NH₃⁹⁺ as an irregular cluster: a lower bound from the local energy, built term by term

An electron moves around these fixed nuclei, with positions (x, y, z) in bohr:
  1: charge 7 at (0, 0, 0)
  2: charge 1 at (0.48, 0.12, 0.13)
  3: charge 1 at (0, 0.5, 0.06)
  4: charge 1 at (−0.4, 0.1, 0.14)
E is the ground-state energy. In atomic units, without the constant repulsion between the nuclei, H = −∇²/2 + V, where V is the sum over the nuclei of −(charge)/(distance from the nucleus). Write Δ for ∇².
A variational calculation with many Gaussians gives E ≈ −30.748 (computed). The task is to prove a lower bound without a basis set.

Terms that are alike share a coefficient, and are written as sums:
  Σ_A is over nucleus 1
  Σ_B is over nucleus 2
  Σ_C is over nucleus 3
  Σ_D is over nucleus 4
  Σ_K is over the pair (1, 4), 0.44 apart
  Σ_L is over the pair (1, 2), 0.51 apart
  Σ_M is over the pair (1, 3), 0.50 apart
  Σ_O is over the pair (2, 3), 0.62 apart
  Σ_T is over the triple (1, 3, 4)
Inside a sum, a, b and d are the electron's distances from the first, second and third nucleus. So |∇a| = 1 and Δa = 2/a, and c = ∇a·∇b is the cosine of the angle between the directions to the two nuclei. Also r² = x² + y² + z².

The local energy of φ = exp(−S) is
  W = Hφ/φ = V + ΔS/2 − |∇S|²/2.
For any state ψ, integration by parts gives ⟨ψ|H − W|ψ⟩ = ∫|∇ψ − ψ∇φ/φ|²/2 ≥ 0, so E ≥ inf W (Barta's inequality). Here S must be finite inside the region. It may have cusps, but no kink across a surface, which would add a delta function to W. W is concave in the coefficients of S, so optimizing them is a convex problem with one constraint for each configuration, and only a few constraints are active. Adding a multiple of f to S changes W at the rate Δf/2 − ∇S·∇f. It can raise the best bound by at most its coefficient times the sum of these rates, weighted by the active constraints' Lagrange multipliers. Limits are for ε → 0⁺. Where W diverges, the constraint is that its leading coefficient is not negative, and the rates are those of that coefficient. The rates use the printed coefficients. Multipliers and optimized values are only computed. The multipliers add up to 1, apart from those where W diverges, and negligible ones are left out. “Proved” means that W ≥ the bound was verified for all configurations by interval arithmetic on boxes, with 1/r as a coordinate far away, and with each pole bounded through its coefficient. Proved bounds are rounded down, and the gaps and their percentages come from the bounds and E as printed.

Start with S = α Σ_A(a) + β Σ_B(a) + γ Σ_C(a) + δ Σ_D(a), a product of orbitals on all the nuclei. W's poles at the nuclei must not be negative, so α ≥ 7, β ≥ 1, γ ≥ 1 and δ ≥ 1. But far away all the ∇a are parallel, so |∇S|² tends to at least 100, and the best bound is only −50. S needs each cusp only near its own nucleus.

Each new term comes from a scan of simple ones, with additive constants sized from the variational calculation. Every candidate in turn is added, with all the coefficients roughly optimized, and one is picked by how close its bound comes to the computed E, with a penalty for a long formula. The other candidates shown are sampled afterwards, favouring those that gain, but leaving out any that beat it or nearly tie. Pairs of the candidates shown are tried too, though some may be skipped. A pair is kept only if it looks clearly better than those tried that include the term picked and have no tiny coefficient. The search also tries dropping a term that it added earlier. These tries are reported only when they are adopted.

Round 1. About 400 candidates are tried for a term ηf, including these:
  f = ln(10 Σ_A(exp(−4a)) + Σ_B(exp(−4a)) + Σ_C(exp(−4a)) + Σ_D(exp(−4a))).
  f = Σ_A(a²/(0.2 + a)), Δf = Σ_A(6/(0.2 + a) − 6a/(0.2 + a)² + 2a²/(0.2 + a)³).
  f = Σ_A(a²/(0.5 + a)), Δf = Σ_A(6/(0.5 + a) − 6a/(0.5 + a)² + 2a²/(0.5 + a)³).
  f = Σ_D(ln(0.5 + a)), Δf = Σ_D(2/(a(0.5 + a)) − 1/(0.5 + a)²).
  f = Σ_C(a²/(0.5 + a)), Δf = Σ_C(6/(0.5 + a) − 6a/(0.5 + a)² + 2a²/(0.5 + a)³).
With all the coefficients optimized again:
  f | best η | bound
  ln(10 Σ_A(exp(−4a)) + Σ_B(exp(−4a)) + Σ_C(exp(−4a)) + Σ_D(exp(−4a))) | −0.66 | −31.11
  Σ_A(a²/(0.2 + a)) | −1.3 | −42.52
  Σ_A(a²/(0.5 + a)) | −1.1 | −41.71
  Σ_D(ln(0.5 + a)) | 0.26 | −46.94
  Σ_C(a²/(0.5 + a)) | −0.56 | −45.43
Keep ln(10 Σ_A(exp(−4a)) + Σ_B(exp(−4a)) + Σ_C(exp(−4a)) + Σ_D(exp(−4a))), so that S = α Σ_A(a) + β Σ_B(a) + γ Σ_C(a) + δ Σ_D(a) + η ln(10 Σ_A(exp(−4a)) + Σ_B(exp(−4a)) + Σ_C(exp(−4a)) + Σ_D(exp(−4a))).
With η = −0.66, δ = 0.09, γ = 0.06, β = 0.06 and α = 4.51, E ≥ −31.13 is proved, which leaves a gap of 0.38 to the computed E.

Round 2. About 390 candidates are tried for a term ζf, including these:
  f = ln(0.7 Σ_A(exp(−15a)) + Σ_B(exp(−15a)) + Σ_C(exp(−15a)) + Σ_D(exp(−15a))).
  f = Σ_O(ab/(0.05 + a + b)), Δf = Σ_O(2a/(b(0.05 + a + b)) + 2b/(a(0.05 + a + b)) + 2c/(0.05 + a + b) − 2a(2 + c)/(0.05 + a + b)² − 2b(2 + c)/(0.05 + a + b)² + 4ab(1 + c)/(0.05 + a + b)³).
  f = Σ_O(1/(0.1 + ab)), Δf = Σ_O(−2a/(b(0.1 + ab)²) − 2b/(a(0.1 + ab)²) − 2c/(0.1 + ab)² + 2a²/(0.1 + ab)³ + 2b²/(0.1 + ab)³ + 4abc/(0.1 + ab)³).
  f = xy/(0.01 + r²)², Δf = 24r²xy/(0.01 + r²)⁴ − 28xy/(0.01 + r²)³.
  f = Σ_M(ln(a + b)), Δf = Σ_M(2/(a(a + b)) + 2/(b(a + b)) − 2(1 + c)/(a + b)²).
  f = Σ_A(ln(0.03 + a²)), Δf = Σ_A(6/(0.03 + a²) − 4a²/(0.03 + a²)²).
  f = x²y²/(0.1 + r²)³, Δf = 2x²/(0.1 + r²)³ + 2y²/(0.1 + r²)³ − 66x²y²/(0.1 + r²)⁴ + 48r²x²y²/(0.1 + r²)⁵.
With all the coefficients optimized again:
  f | best ζ | bound
  ln(0.7 Σ_A(exp(−15a)) + Σ_B(exp(−15a)) + Σ_C(exp(−15a)) + Σ_D(exp(−15a))) | 0.0027 | −31.08
  Σ_O(ab/(0.05 + a + b)) | −0.051 | −31.11
  Σ_O(1/(0.1 + ab)) | 0.0023 | −31.10
  xy/(0.01 + r²)² | no gain (meaning under about 1% of what is left to gain)
  Σ_M(ln(a + b)) | −0.061 | −30.99
  Σ_A(ln(0.03 + a²)) | 0.0063 | −31.09
  x²y²/(0.1 + r²)³ | 0.0032 | −31.10
Keep Σ_M(ln(a + b)), so that S = α Σ_A(a) + β Σ_B(a) + γ Σ_C(a) + δ Σ_D(a) + η ln(10 Σ_A(exp(−4a)) + Σ_B(exp(−4a)) + Σ_C(exp(−4a)) + Σ_D(exp(−4a))) + ζ Σ_M(ln(a + b)).
With ζ = −0.06, η = −0.68, δ = 0.06, γ = 0.177, β = 0.04 and α = 4.52, E ≥ −31 is proved, which leaves a gap of 0.25.
At the optimum, the active constraints are:
  (1) (0.01, −0.13, 0.01), 0.13 from nucleus 1: multiplier 0.624
  (2) (−0.01, 0.17, 0.05), 0.18 from nucleus 1: multiplier 0.37
  (3) (−0.416, 0.105, 0.146), 0.018 from nucleus 4: multiplier 0.006
  (4) (ε, 0, 0), on nucleus 1: εW → α − 3.83η + 1.99ζ − 7 (to three digits), multiplier 0.16

Round 3. About 390 candidates are tried for a term κf, including these:
  f = y/(0.03 + r²), Δf = 8r²y/(0.03 + r²)³ − 10y/(0.03 + r²)².
  f = Σ_M(1/(a² + b²)), Δf = Σ_M(−12/(a² + b²)² + 8a²/(a² + b²)³ + 8b²/(a² + b²)³ + 16abc/(a² + b²)³).
  f = x/√(0.1 + r²), Δf = 3r²x/((0.1 + r²)²√(0.1 + r²)) − 5x/((0.1 + r²)√(0.1 + r²)).
  f = Σ_T(1/(a + b + d)).
  f = x²/√(0.1 + r²), Δf = −7x²/((0.1 + r²)√(0.1 + r²)) + 3r²x²/((0.1 + r²)²√(0.1 + r²)) + 2/√(0.1 + r²).
  f = Σ_O(a/(a + b)), Δf = Σ_O(2/(a(a + b)) − 2(2 + c)/(a + b)² − 2a/(b(a + b)²) + 4a(1 + c)/(a + b)³).
  f = xy/(0.01 + r²), Δf = 8r²xy/(0.01 + r²)³ − 14xy/(0.01 + r²)².
With all the coefficients optimized again:
  f | rates at (1), (2), (3), (4) | weighted sum | best κ | bound
  y/(0.03 + r²) | 250, −130, 3.1, 0 | 110 | 0.00069 | −30.936
  Σ_M(1/(a² + b²)) | 61, −360, 39, 0 | −95 | −0.00049 | −30.955
  x/√(0.1 + r²) | −2.0, 1.2, 7.7, 0 | −0.76 | −0.014 | −30.980
  Σ_T(1/(a + b + d)) | 7.97, −11.6, −31.4, −1.13 | 0.31 | no gain
  x²/√(0.1 + r²) | 2.9, 2.7, −7.5, 0 | 2.8 | 0.020 | −30.951
  Σ_O(a/(a + b)) | 1.7, −5.9, −0.34, 0 | −1.1 | −0.076 | −30.927
  xy/(0.01 + r²) | 9.9, 4.5, 3.0, 0 | 7.9 | no gain
Keep Σ_O(a/(a + b)), so that S = α Σ_A(a) + β Σ_B(a) + γ Σ_C(a) + δ Σ_D(a) + η ln(10 Σ_A(exp(−4a)) + Σ_B(exp(−4a)) + Σ_C(exp(−4a)) + Σ_D(exp(−4a))) + ζ Σ_M(ln(a + b)) + κ Σ_O(a/(a + b)).
With κ = −0.08, ζ = −0.06, η = −0.68, δ = 0.087, γ = 0.12, β = 0.1 and α = 4.514, E ≥ −30.933 is proved, which leaves a gap of 0.19.
At the optimum, the active constraints are:
  (1) (−0.05, 0.09, 0.28), 0.30 from nucleus 1: multiplier 0.574
  (2) (0, −0.13, −0.05), 0.14 from nucleus 1: multiplier 0.24
  (3) (0.16, 0.12, 0.1), 0.22 from nucleus 1: multiplier 0.1
  (4) (0.01, 0.16, 0.02), 0.16 from nucleus 1: multiplier 0.08
  (5) (−0.47, 0.12, 0.17), 0.079 from nucleus 4: multiplier 0.006
  (6) (ε, 0, 0), on nucleus 1: εW → α − 3.83η + 1.99ζ − 7 (to three digits), multiplier 2.4

Round 4. About 390 candidates are tried for a term νf, including these:
  f = Σ_L((a − b)²/(a + b)²), Δf = Σ_L(4(a − b)/(a(a + b)²) − 4(a − b)/(b(a + b)²) + 4(1 − c)/(a + b)² − 4(a − b)²/(a(a + b)³) − 4(a − b)²/(b(a + b)³) + 12(1 + c)(a − b)²/(a + b)⁴).
  f = Σ_K((a − b)³), Δf = Σ_K(−6a²/b + 30a + 6b²/a − 30b − 12ac + 12bc).
  f = Σ_M(ln(0.1 + (a − b)²)), Δf = Σ_M(4(a − b)/(a(0.1 + (a − b)²)) − 4(a − b)/(b(0.1 + (a − b)²)) + 4(1 − c)/(0.1 + (a − b)²) + 8(a − b)²(c − 1)/(0.1 + (a − b)²)²).
  f = Σ_O((a − b)³), Δf = Σ_O(−6a²/b + 30a + 6b²/a − 30b − 12ac + 12bc).
With all the coefficients optimized again:
  f | rates at (1), (2), (3), (4), (5), (6) | weighted sum | best ν | bound
  Σ_L((a − b)²/(a + b)²) | 5.5, 7.5, 18, 11, 1.7, −7.8 | −11 | −0.00092 | −30.922
  Σ_K((a − b)³) | −0.47, −0.14, −0.35, −1.7, −6.1, 0.57 | 0.86 | 0.0053 | −30.925
  Σ_M(ln(0.1 + (a − b)²)) | 18, −16, 24, 43, 10, −2.8 | 5.7 | 0.0077 | −30.898
  Σ_O((a − b)³) | 0.33, −0.16, −0.65, 0.47, −0.49, 0 | 0.12 | no gain
Keep Σ_M(ln(0.1 + (a − b)²)), so that S = α Σ_A(a) + β Σ_B(a) + γ Σ_C(a) + δ Σ_D(a) + η ln(10 Σ_A(exp(−4a)) + Σ_B(exp(−4a)) + Σ_C(exp(−4a)) + Σ_D(exp(−4a))) + ζ Σ_M(ln(a + b)) + κ Σ_O(a/(a + b)) + ν Σ_M(ln(0.1 + (a − b)²)).
With ν = 0.008, κ = −0.07, ζ = −0.06, η = −0.673, δ = 0.083, γ = 0.1, β = 0.091 and α = 4.564, E ≥ −30.905 is proved, which leaves a gap of 0.16.

So far, S = 4.564 Σ_A(a) + 0.091 Σ_B(a) + 0.1 Σ_C(a) + 0.083 Σ_D(a) − 0.673 ln(10 Σ_A(exp(−4a)) + Σ_B(exp(−4a)) + Σ_C(exp(−4a)) + Σ_D(exp(−4a))) − 0.06 Σ_M(ln(a + b)) − 0.07 Σ_O(a/(a + b)) + 0.008 Σ_M(ln(0.1 + (a − b)²))
gives E ≥ −30.905. The gap is 0.51% of the binding energy, −E.

The search went further. Those steps are left out, as each gained little or was not proved, but they did lead to a better bound. The best one proved is E ≥ −30.867, which leaves a gap of 0.12, and comes from
  S = 4.613 Σ_A(a) + 0.0924 Σ_B(a) + 0.1555 Σ_C(a) + 0.09 Σ_D(a) − 0.676 ln(10 Σ_A(exp(−4a)) + Σ_B(exp(−4a)) + Σ_C(exp(−4a)) + Σ_D(exp(−4a))) − 0.128 Σ_M(ln(a + b)) − 0.07 Σ_O(a/(a + b)) + 0.009 Σ_M(ln(0.1 + (a − b)²)) + 0.0004 Σ_K(1/(a² + b²)) − 0.02 Σ_M(1/(a + b)).